Anticommutation bounds for the Γ model on a ring of 11 with one edge capped

With Pauli matrices X, Y, Z on 12 sites, H is the sum of
YᵢZⱼ + ZᵢYⱼ on i–j = 1–11, 2–12, 6–7, 8–9
XᵢZⱼ + ZᵢXⱼ on i–j = 1–12, 2–3, 4–5, 10–11
XᵢYⱼ + YᵢXⱼ on i–j = 1–2, 3–4, 5–6, 7–8, 9–10
Bound its lowest eigenvalue E₀.

Bounds, including those on the stars' eigenvalues, are rounded outwards (lower ones down, upper ones up). Percentages come from the printed bounds.

The 26 terms alone give E₀ ≥ −26×1 = −26. If strings P anticommute in pairs, (Σ cP)² = Σ c². Split H into such groups, and add up their minima:
  Y₁Z₁₁ + Z₁₀X₁₁ ≥ −√2
  Z₁Y₁₁ + X₁Z₁₂ ≥ −√2
  Y₂Z₁₂ + Z₂X₃ + Y₁X₂ ≥ −√3
  Z₂Y₁₂ + Z₁X₁₂ + X₁Y₂ ≥ −√3
  Y₆Z₇ + Y₅X₆ ≥ −√2
  Z₆Y₇ + X₇Y₈ ≥ −√2
  Y₈Z₉ + Y₉X₁₀ ≥ −√2
  Z₈Y₉ + Y₇X₈ ≥ −√2
  X₂Z₃ + X₃Y₄ ≥ −√2
  X₄Z₅ + X₅Y₆ ≥ −√2
  Z₄X₅ + Y₃X₄ ≥ −√2
  X₁₀Z₁₁ + X₉Y₁₀ ≥ −√2
So E₀ ≥ −10×√2 − 2×√3 ≥ −17.607.

Halving some terms between two groups does better:
  Y₁Z₁₁ + Z₁X₁₂ + 0.5X₁Y₂ ≥ −1.5
  Z₁Y₁₁ + X₁Z₁₂ + 0.5Y₁X₂ ≥ −1.5
  Y₂Z₁₂ + Z₂X₃ + 0.5Y₁X₂ ≥ −1.5
  Z₂Y₁₂ + X₂Z₃ + 0.5X₁Y₂ ≥ −1.5
  Y₆Z₇ + Y₅X₆ ≥ −√2
  Z₆Y₇ + X₅Y₆ ≥ −√2
  Y₈Z₉ + Y₇X₈ ≥ −√2
  Z₈Y₉ + X₇Y₈ ≥ −√2
  X₄Z₅ + X₃Y₄ ≥ −√2
  Z₄X₅ + Y₃X₄ ≥ −√2
  X₁₀Z₁₁ + X₉Y₁₀ ≥ −√2
  Z₁₀X₁₁ + Y₉X₁₀ ≥ −√2
So E₀ ≥ −4×1.5 − 8×√2 ≥ −17.314.

Or split H into stars, each with half of each of one site's bonds. Their lowest eigenvalues are at least −1.708 for {1,2} and −1.367 for {3…12}, so E₀ ≥ −17.086.

From above, take a stabilizer state with Y₆Z₇ = Z₆Y₇ = Y₈Z₉ = Z₈Y₉ = X₁Z₁₂ = Z₁X₁₂ = X₂Z₃ = Z₂X₃ = X₄Z₅ = Z₄X₅ = X₁₀Z₁₁ = Z₁₀X₁₁ = −1. The other 14 terms average 0, as each anticommutes with one of these (Y₁Z₁₁ with X₁Z₁₂, Z₁Y₁₁ with X₁Z₁₂, Y₂Z₁₂ with Z₁X₁₂, Z₂Y₁₂ with X₁Z₁₂, X₁Y₂ with Z₁X₁₂, Y₁X₂ with X₁Z₁₂, X₃Y₄ with X₂Z₃, Y₃X₄ with X₂Z₃, …). So E₀ ≤ −12×1 = −12.

A Lanczos vector on 4096 states certifies E₀ ≤ −14.47398. Relative to that upper bound, the groups are 20% off, the stars 18% and the stabilizer state 17%. A moment bound minimizes ⟨H⟩ requiring only ⟨O†O⟩ ≥ 0, for O in the span of 1 and:
  the 36 single Paulis (594 moments after symmetry, 0.1 s): E₀ ≥ −24.501, 69% off
  the 26 terms, knowing only which anticommute (Lovász): E₀ ≥ −17.314, 20% off
  the terms, with their true products (300 moments): E₀ ≥ −16.844, 16% off

Uncertified means of each type of term:
term | Lovász | last relaxation | a ground state
YZ | −0.687 | −0.631 | −0.556
ZY | −0.687 | −0.687 | −0.606
XZ | −0.687 | −0.630 | −0.583
ZX | −0.687 | −0.685 | −0.622
XY | −0.632 | −0.608 | −0.475
YX | −0.632 | −0.654 | −0.526